Weighted clusters for the spin-1/2 Heisenberg model on a six-coordinated tetragonal net, J = (1, 1, 1)

Spins 1/2 sit on an infinite six-coordinated tetragonal net. Its 3D cell has four sites (A1 to A4), and A4(0,0,1) is A4 shifted by (0,0,1) cells. Each cell's twelve bonds form three symmetry classes:
class 1, J₁ = 1: A1–A2, A1–A4(0,0,1), A2–A3, A3–A4 (making chains)
class 2, J₂ = 1: A1–A2(−1,0,1), A1–A4(0,1,0), A2–A3(0,1,1), A3–A4(1,0,1) (making chains)
class 3, J₃ = 1: A1–A1(1,0,0), A2–A2(0,1,0), A3–A3(1,0,0), A4–A4(0,1,0) (making chains)
H = Σ J Sᵢ·Sⱼ counts each bond once, with ħ = 1. Bound the ground-state energy per site, e.

Bounds are rounded outwards (lower ones down, upper ones up). Unless stated otherwise, gaps and percentages come from the printed numbers.

Let c₁, c₂, c₃ be the means of ⟨S·S⟩ over each class. Then e = c₁ + c₂ + c₃. Adding angular momenta shows 2c₁ + 2c₂ + 2c₃ ≥ −2 on a six-arm star (A1, A2, A1(1,0,0), A1(−1,0,0), A4(0,1,0), A4(0,0,1), A2(−1,0,1)). Multiplying by 0.5 gives e ≥ −1.0000.

Any state bounds e from above. These repeat a unit along the given cell vectors, perhaps with commuting or disjoint gates on top, so that interval arithmetic can evaluate them on the infinite lattice.
optimized unit | repeated by | e ≤
eight unentangled spins | (1,1,0) (1,0,−1) (1,−1,0) | −0.6035
eight spins with 24 commuting gates exp(−iθSᶻSᶻ), one a bond, in local axes | (1,1,0) (1,0,−1) (1,−1,0) | −0.7382
one 16-site cluster | (1,1,0) (1,−1,0) (0,0,2) | −0.6731
one 16-site cluster joined by four 4-site gates | (1,0,1) (1,0,−1) (0,2,0) | −0.7097

For Anderson's cluster bound, spread one cell's total couplings, 4 for c₁, 4 for c₂ and 4 for c₃, over the matching terms in a cluster, to make an operator W. Averaged over its symmetry copies, ⟨W⟩ = 4e in the ground state, so e ≥ λ/4 for its lowest eigenvalue λ. The weights can be tuned, and other terms added with weights that cancel over equivalent places, since neither changes that average. These are six of 49 clusters tried with tuned weights, each the best trade-off of bound and simplicity in its size range, except V, picked as a weaker contrast:
I, a pentagon with one of its 20 neighbours: A1, A2, A3, A4, A4(0,1,0), A1(1,0,0)
II, a pentagon with three of its 20 neighbours: A1, A2, A3, A4(1,0,1), A1(1,0,0), A4, A4(0,1,0), A4(0,0,1)
III, A1 with its six neighbours and four further sites: A1, A4(0,0,1), A2, A2(−1,0,1), A4(0,1,0), A1(−1,0,0), A1(1,0,0), A3(−1,0,0), A3, A4, A4(1,0,1)
IV, A1 with its six neighbours and six further sites: A1, A4(0,0,1), A2, A2(−1,0,1), A4(0,1,0), A1(−1,0,0), A1(1,0,0), A2(−1,0,0), A3(−1,0,0), A3, A4, A4(1,0,1), A4(0,1,1)
V, a pentagon with eight of its 20 neighbours: A1, A2, A3, A4, A4(0,1,0), A3(−1,0,0), A4(0,0,1), A1(0,0,−1), A1(1,0,−1), A2(0,−1,0), A1(0,−1,0), A3(0,1,0), A2(0,1,0)
VI, A1 with its six neighbours and seven further sites: A1, A4(0,0,1), A2, A2(−1,0,1), A4(0,1,0), A1(−1,0,0), A1(1,0,0), A2(−1,0,0), A3(−1,0,0), A3, A3(0,0,1), A2(0,0,1), A4, A4(1,0,1)

The table has certified lower bounds on e, with the number of free weights in brackets. The gap is from a row's best bound to the best trial state's energy, relative to that energy's magnitude, 0.7382.
cluster | sites | bonds by class | equal weights | tuned weights | added pair terms | added four-site terms | gap | seconds
I | 6 | 3+1+2 | −1.2745 | −1.1725 (3) | −1.1448 (5) | none free | 55% | 0.1
II | 8 | 5+2+2 | −1.2584 | −1.1344 (6) | −1.0930 (11) | −1.0924 (14) | 48% | 0.2
III | 11 | 5+4+4 | −1.0713 | −0.9581 (10) | −0.8911 (24) | not run | 21% | 1
IV | 13 | 7+4+5 | −1.0826 | −0.9491 (13) | −0.8879 (42) | not run | 20% | 11
V | 13 | 8+4+5 | −1.1447 | −1.0282 (14) | −0.9950 (45) | not run | 35% | 15
VI | 14 | 9+5+4 | −1.0896 | −0.9436 (15) | −0.8868 (53) | not run | 20% | 30
On VI, tuned weights close 42% of the gap from −1.0896 and added pair terms 16%. The 11 sites of III beat the 13 of V by 0.1039.

Number the sites of VI from 1 to 14. Each row's terms share its weight evenly.
for | terms | equal weight | mean in a ground state of that W | tuned weight
c₁ | 1–2 | 4/9 | 0.004 | 1.22
c₁ | 1–3 | 4/9 | −0.198 | 1.19
c₁ | 2–11 | 4/9 | −0.379 | 0.21
c₁ | 3–10 | 4/9 | −0.205 | 0.47
c₁ | 6–8 | 4/9 | −0.500 | 0.12
c₁ | 7–14 | 4/9 | −0.043 | 0.27
c₁ | 8–9 | 4/9 | −0.232 | 0.14
c₁ | 10–13 | 4/9 | −0.091 | 0.21
c₁ | 11–12 | 4/9 | −0.259 | 0.17
c₂ | 1–4 | 0.8 | −0.436 | 1.51
c₂ | 1–5 | 0.8 | −0.167 | 1.62
c₂ | 2–9 | 0.8 | −0.510 | 0.29
c₂ | 7–12 | 0.8 | −0.588 | 0.3
c₂ | 10–14 | 0.8 | −0.573 | 0.28
c₃ | 1–6 | 1 | −0.370 | 1.67
c₃ | 1–7 | 1 | −0.296 | 1.82
c₃ | 5–13 | 1 | −0.702 | 0.21
c₃ | 9–10 | 1 | −0.326 | 0.3
Equal weights let c₁ be −0.500 on 6–8 but 0.004 on the equivalent 1–2. Tuning gives these two terms the weights 0.12 and 1.2, and both means become −0.244 in a mixture of the tuned W's lowest states. For total Sᶻ = 0, 1, 2, 3, 4, W's lowest levels are −3.7758, −3.7758, −3.7409, −3.6273, −3.4158, and no other sector goes below the least of them. With these rounded weights, interval Cholesky factorization proves W ≥ −3.7759, so e ≥ −0.9440. The table's −0.9436 comes from a separate certificate, with the weights tuned to seven decimals.

That optimum still tells apart operators that the lattice makes equivalent. Added terms equalize the sets (a), (b) and (c) in turn, each the best of up to four tried, using twelve of the 38 further free weights.
set | added terms | mean just before its turn | weight
(a) | S·S on 2–4 | 0.201 | 0.506
(a) | S·S on 2–8 | −0.029 | −0.163
(a) | S·S on 3–14 | −0.036 | −0.261
(a) | S·S on 8–13 | −0.007 | −0.047
(a) | S·S on 12–14 | 0.042 | −0.035
(b) | S·S on 1–10 | 0.020 | 0.099
(b) | S·S on 1–11 | −0.012 | 0.009
(b) | S·S on 2–3 | 0.092 | 0.263
(b) | S·S on 2–12 | −0.135 | −0.124
(b) | S·S on 3–13 | −0.125 | −0.06
(b) | S·S on 6–9 | −0.075 | −0.187
(c) | S·S on 1–9 | 0.042 | −0.238
(c) | S·S on 3–5 | 0.152 | 0.533
(c) | S·S on 7–10 | 0.042 | −0.092
(c) | S·S on 7–11 | 0.030 | −0.203
The 18 earlier weights are now 1.753, 1.773, 0.122, 0.106, 0.094, 0.179, −0.005, −0.008, −0.014, 1.934, 1.962, 0.002, 0.121, −0.019, 1.932, 2.008, 0.058, 0.002. With this rounding, W ≥ −3.5848, so e ≥ −0.8962, a gain of 0.0478. With unrounded weights, the three steps bring 55%, 26% and 19% of the gain. The table's −0.8868 comes from a separate certificate, with all 53 free weights tuned to seven decimals.

The best lower bound is the table's entry for VI with added pair terms, whose certificate isn't printed. So −0.8868 ≤ e ≤ −0.7382, which is 0.1347 to 0.2833 below the unentangled state's −0.6035. Diagonalizing 20 sites with periods (1,1,−1) (1,−1,0) (0,1,2) gives an uncertified −0.6849, which the upper bound rules out for the infinite lattice.
uncertified mean | optimum of cluster VI | best trial state | difference × coefficient in e
c₁ | −0.2019 | −0.2136 | −0.0117
c₂ | −0.3348 | −0.2136 | 0.1212
c₃ | −0.3501 | −0.3109 | 0.0392
The last column adds up to 0.1487, which differs from cluster VI's gap of 0.1486 owing to rounding.

Retuning cluster IV, without added terms, at other values of J₃ gives these bounds, beside its uncertified means:
J₃ | e ≥ | c₁ | c₂ | c₃
0.25 | −0.7529 | −0.31 | −0.41 | −0.14
0.5 | −0.7999 | −0.28 | −0.40 | −0.23
0.75 | −0.8675 | −0.26 | −0.38 | −0.30
1.25 | −1.0408 | −0.24 | −0.32 | −0.38
1.5 | −1.1395 | −0.23 | −0.30 | −0.41
2 | −1.3508 | −0.22 | −0.26 | −0.44
Used as a trial state at another J₃, the original ground state has energy e + (c₃)(J₃ − 1), which can't be below that row's bound. Since e ≤ −0.7382, J₃ = 2 gives c₃ ≥ (−1.3508 + 0.7382)/1 ≥ −0.613 and J₃ = 0.25 gives c₃ ≤ (−0.7529 + 0.7382)/(−0.75) ≤ 0.020.